Ground-state bootstrap of a Kerr oscillator with two-photon driving

A bosonic mode a has, with no cut-off on the number of quanta,
  H = a†²a² + a†a − 2(a†² + a²) − 0.25(a†³a + a†a³).
Bound its lowest eigenvalue E₀ on both sides.

Bounds, including derived ones, are rounded outwards (lower ones down, upper ones up). Widths and growth factors come from the printed numbers, and keep two significant digits.

Means are taken in a ground state, averaged over a → −a and complex conjugation, so they are real. The equation of motion is
  [a, H] = −0.75a†²a + 2a†a² − 0.25a³ − 4a† + a
For y(m, n) = ⟨a†ᵐaⁿ⟩, stationarity is the recursion
  −0.25(m − 3n) y(m + 2, n) + 2(m − n) y(m + 1, n + 1) − 0.25(3m − n) y(m, n + 2) + 0.25n(3n + 13) y(m + 1, n − 1) + (m − n)(m + n) y(m, n) − 0.25m(3m + 13) y(m − 1, n + 1) + 0.25n(n − 1)(n + 6) y(m, n − 2) − 0.25m(m − 1)(m + 6) y(m − 2, n) = 0
Some of its first cases, as ⟨[O, H]⟩ = 0, are
  O = a²: −0.5⟨a⁴⟩ + 4⟨a†a³⟩ − 1.5⟨a†²a²⟩ + 4⟨a²⟩ − 9.5⟨a†a⟩ − 4 = 0
  O = a†a³: 4⟨a†²a⁴⟩ − 2⟨a†³a³⟩ + 4⟨a⁴⟩ + 8⟨a†a³⟩ − 16.5⟨a†²a²⟩ − 13.5⟨a†a⟩ = 0
  O = a⁴: −⟨a⁶⟩ + 8⟨a†a⁵⟩ − 3⟨a†²a⁴⟩ + 16⟨a⁴⟩ − 25⟨a†a³⟩ − 30⟨a²⟩ = 0
  O = a†a⁵: −0.5⟨a†a⁷⟩ + 8⟨a†²a⁶⟩ − 3.5⟨a†³a⁵⟩ + 4⟨a⁶⟩ + 24⟨a†a⁵⟩ − 35⟨a†²a⁴⟩ − 55⟨a†a³⟩ = 0
No operator lowers the ground energy, so ⟨O†[H, O]⟩ ≥ 0:
  O = a: ⟨a†a³⟩ − 2⟨a†²a²⟩ + 4⟨a²⟩ − ⟨a†a⟩ ≥ 0
  O = a†: −⟨a†a³⟩ + 2⟨a†²a²⟩ − 5.5⟨a²⟩ + 5⟨a†a⟩ + 1 ≥ 0
  O = a†a: ⟨a†a³⟩ + 8⟨a²⟩ ≥ 0
  O = a²: 2⟨a†²a⁴⟩ − 4⟨a†³a³⟩ + 9.5⟨a†a³⟩ − 4⟨a†²a²⟩ + 4⟨a²⟩ ≥ 0
  O = a†²: −2⟨a†²a⁴⟩ + 4⟨a†³a³⟩ − 19.5⟨a†a³⟩ + 28⟨a†²a²⟩ − 32⟨a²⟩ + 40⟨a†a⟩ + 8 ≥ 0

For a short certificate, H equals −4.703 + v†Gv, where the positive pivots of G's Gaussian elimination show that it is a sum of squares:
  v = (a², a†a, a†², 1), G = [0.87104, −0.22143, 0, −1.987; −0.22143, 0.115, −0.02857, 0.41458; 0, −0.02857, 0.01396, 0.04414; −1.987, 0.41458, 0.04414, 4.67508], pivots ≈ 0.87, 0.059, 5.7×10⁻⁵, 0.0026
So E₀ ≥ −4.703.

By themselves, squares O†O with O above degree 2 add nothing, since their leading terms can't cancel. They count in the rows that impose both ⟨O†O⟩ ≥ 0 and ⟨O†[H, O]⟩ ≥ 0. The table has the least and greatest ⟨H⟩ that the constraints allow, for all O up to a degree, from exactly checked semidefinite duals. The width between them is relative to 0.187, the best upper bound's gain over the best coherent state, whose energy is about −4.5.

constraints | free moments | lower | upper | width | seconds
squares only | 5 | −4.699 | none | — | 0.02
both, degree 2 | 6 | −4.699 | −2.740 | 10 | 0.04
both, degree 3 | 8 | −4.699 | −4.6778 | 0.11 | 0.07
both, degree 4 | 10 | −4.68712618 | −4.6793 | 0.042 | 0.09
both, degree 5 | 12 | −4.687126075 | −4.6823 | 0.026 | 0.1
both, degree 6 | 14 | −4.687126075 | −4.687126074 | 5.3×10⁻⁹ | 0.2

A trial state with 70 oscillator states gives E₀ ≤ −4.687126074. With constraints left out at degree 5, and a looser tolerance that alone can cost up to 2×10⁻⁹, each bound's distance from the opposite end of the best interval, [−4.687126075, −4.687126074], grows by the factor in brackets:

restriction | lower | upper
O above degree 2 only annihilates | −4.699 (×1.2×10⁷) | −3.915 (×160)
O above degree 2 has at most one creation operator | −4.68725 (×1.2×10⁵) | −4.6787 (×1.7)
⟨O†[H, O]⟩ ≥ 0 only to degree 4, stationarity kept | −4.687126076 (×2.0) | −4.6793 (×1.6)
⟨O†O⟩ only to degree 4 | −4.687126075 (×1.0) | −4.6799 (×1.5)

With ⟨H⟩ at most the trial state's energy, the constraints bound other means, beside uncertified values.

mean of | certified at degree 5 | an optimum with squares only
a†a | [2.94355, 2.94356] | 3.03
a†²a² | [9.40842, 9.40843] | 9.52
a†² + a² | [6.05318, 6.05319] | 6.10

The best coherent state, rounded to a = 1.7, gives E₀ ≤ −4.493. On the Fock states |1⟩, |3⟩, |5⟩, |7⟩, |9⟩,
  H = [1, −2.25√6, 0, 0, 0; −2.25√6, 9, −5.5√5, 0, 0; 0, −5.5√5, 25, −3.25√42, 0; 0, 0, −3.25√42, 49, −22.5√2; 0, 0, 0, −22.5√2, 81],
and the vector (1, 1, 0.65, 0.33, 0.12) gives E₀ ≤ −4.51. The ratio ⟨a†²a²⟩/⟨a†a⟩² is in [1.0858, 1.0859], so the quanta are bunched. The variance of i(a† − a) is in [0.8339, 0.8340], below the vacuum's 1.